Three strictly correlated electrons in a nanocrystal of 14 cubes

In continuous space, the density ρ is constant on unit cubes, listed with their lowest corners: A (1,3,0) 0.05, B (2,3,0) 0.1, C (1,2,1) 0.1, D (1,3,1) 0.15, E (2,3,1) 0.15, F (2,1,2) 0.25, G (1,2,2) 0.2, H (2,2,2) 0.25, J (0,3,2) 0.15, K (1,3,2) 0.2, L (2,3,2) 0.3, M (3,3,2) 0.35, P (2,0,3) 0.35, Q (2,1,3) 0.4. Pairs at distance d repel with w = 1/d. V is the least mean repulsion of any plan, a joint distribution of the 3 positions with density ρ.

Bounds on V are rounded outwards (lower ones down, upper ones up). Gaps come from the printed numbers.

With ∫rρ = (6.85, 7.6, 7.55) and ∫r²ρ = 61.40, the mean d² of a pair is at most (61.40 − 161.69/3) ≈ 7.50, which would need a fixed centre of mass. As w is falling and convex in d², V ≥ 1.095.

A plan on cell centres becomes a continuous one, with the same distances, when all particles slide together across their cells. This one gives V ≤ 1.314:
probability | cells | d² | repulsion, rounded
0.05 | ALQ | 5, 14, 5 | 0.4472 + 0.2673 + 0.4472 = 1.1617
0.1 | BLQ | 4, 13, 5 | 0.5000 + 0.2774 + 0.4472 = 1.2246
0.1 | CLQ | 3, 6, 5 | 0.5774 + 0.4082 + 0.4472 = 1.4328
0.15 | DHP | 3, 14, 5 | 0.5774 + 0.2673 + 0.4472 = 1.2919
0.1 | EGQ | 3, 8, 3 | 0.5774 + 0.3536 + 0.5774 = 1.5084
0.05 | EHP | 2, 13, 5 | 0.7071 + 0.2774 + 0.4472 = 1.4317
0.05 | FJL | 8, 4, 4 | 0.3536 + 0.5000 + 0.5000 = 1.3536
0.05 | FJM | 8, 5, 9 | 0.3536 + 0.4472 + 0.3333 = 1.1341
0.15 | FKM | 5, 5, 4 | 0.4472 + 0.4472 + 0.5000 = 1.3944
0.1 | GMP | 5, 6, 11 | 0.4472 + 0.4082 + 0.3015 = 1.1569
0.05 | HJP | 5, 5, 14 | 0.4472 + 0.4472 + 0.2673 = 1.1617
0.05 | KMQ | 4, 6, 6 | 0.5000 + 0.4082 + 0.4082 = 1.3164

For a lower bound, take any plan and round each coordinate up or down at random, independently and without bias, to a mesh of spacing h. That adds a variance of h²/6 on average, so if w″ ≤ κ the repulsion rises by at most κh²/6 for each pair and axis, or 3κh²/2 in all. Lowering 1/d to (3c² − d²)/(2c³) for d < c makes κ = 2/c³. Whatever the plan, each cell's weight goes equally to its corners, giving node occupations m. So for any potential u on the nodes, the rounded plan costs at least the mesh bound, Σmu + min(repulsion − Σu), minimized over all their configurations. For h = 1 and c = 2.7, with an optimal u rounded:
y = 3, z = 0, x = 1, 2, 3: m = 0.00625, 0.01875, 0.0125; u = 0.044, 0.098, 0.079
y = 4, z = 0, x = 1, 2, 3: m = 0.00625, 0.01875, 0.0125; u = 0, 0.044, 0.03
y = 2, z = 1, x = 1, 2: m = 0.0125, 0.0125; u = 0.178, 0.246
y = 3, z = 1, x = 1, 2, 3: m = 0.0375, 0.06875, 0.03125; u = 0.197, 0.286, 0.246
y = 4, z = 1, x = 1, 2, 3: m = 0.025, 0.05625, 0.03125; u = 0.122, 0.187, 0.165
y = 1, z = 2, x = 2, 3: m = 0.03125, 0.03125; u = 0.264, 0.235
y = 2, z = 2, x = 1, 2, 3: m = 0.0375, 0.1, 0.0625; u = 0.283, 0.41, 0.368
y = 3, z = 2, x = 0, 1, 2, 3, 4: m = 0.01875, 0.1, 0.16875, 0.13125, 0.04375; u = 0.132, 0.31, 0.406, 0.378, 0.215
y = 4, z = 2, x = 0, 1, 2, 3, 4: m = 0.01875, 0.0625, 0.1, 0.1, 0.04375; u = 0.079, 0.215, 0.307, 0.273, 0.151
y = 0, z = 3, x = 2, 3: m = 0.04375, 0.04375; u = 0.095, 0.076
y = 1, z = 3, x = 2, 3: m = 0.125, 0.125; u = 0.269, 0.238
y = 2, z = 3, x = 1, 2, 3: m = 0.025, 0.1375, 0.1125; u = 0.303, 0.403, 0.375
y = 3, z = 3, x = 0, 1, 2, 3, 4: m = 0.01875, 0.06875, 0.11875, 0.1125, 0.04375; u = 0.132, 0.31, 0.414, 0.385, 0.22
y = 4, z = 3, x = 0, 1, 2, 3, 4: m = 0.01875, 0.04375, 0.0625, 0.08125, 0.04375; u = 0.078, 0.215, 0.302, 0.265, 0.151
y = 0, z = 4, x = 2, 3: m = 0.04375, 0.04375; u = 0.039, 0.027
y = 1, z = 4, x = 2, 3: m = 0.09375, 0.09375; u = 0.179, 0.156
y = 2, z = 4, x = 2, 3: m = 0.05, 0.05; u = 0.28, 0.248
Rounded down, Σmu is 0.8142 and the minimum is 0.2508, with particles at (2, 1, 2), (2, 4, 2) and (3, 2, 4).

Finer meshes, with upper bounds from sliding plans across cells of side h (the best of which stands for V in gap/V), give
h | nodes | c | mesh bound | 3κh²/2, rounded up | V ≥ | V ≤ | gap/V | time
1 | 52 | 2.7 | 1.065 | 0.153 | 0.912 | 1.314 | 33% | 0.04 s
1/2 | 237 | 2.4 | 1.146 | 0.055 | 1.091 | 1.233 | 12% | 1 s
None of these lower bounds beats the first one, from the moments.

Averages over the finest plan (uncertified):
one electron in | the others' centre | nearest neighbour
A, around (1.5, 3.5, 0.5) | (2.5, 2.4, 2.8) | 2.4
B, around (2.5, 3.5, 0.5) | (2.3, 2.2, 2.9) | 2.3
C, around (1.5, 2.5, 1.5) | (2.7, 2.6, 3.1) | 2.2
D, around (1.5, 3.5, 1.5) | (2.7, 2.2, 3.0) | 2.2
E, around (2.5, 3.5, 1.5) | (2.1, 1.8, 3.1) | 2.0
F, around (2.5, 1.5, 2.5) | (2.1, 3.5, 2.2) | 2.1
G, around (1.5, 2.5, 2.5) | (2.8, 2.3, 2.7) | 2.1
H, around (2.5, 2.5, 2.5) | (2.1, 2.2, 2.7) | 1.9
J, around (0.5, 3.5, 2.5) | (2.6, 2.3, 2.6) | 2.3
K, around (1.5, 3.5, 2.5) | (2.8, 2.1, 2.5) | 2.1
L, around (2.5, 3.5, 2.5) | (2.0, 2.0, 2.5) | 2.0
M, around (3.5, 3.5, 2.5) | (1.9, 2.3, 2.5) | 2.2
P, around (2.5, 0.5, 3.5) | (2.2, 3.1, 2.2) | 2.4
Q, around (2.5, 1.5, 3.5) | (2.2, 3.2, 2.0) | 2.3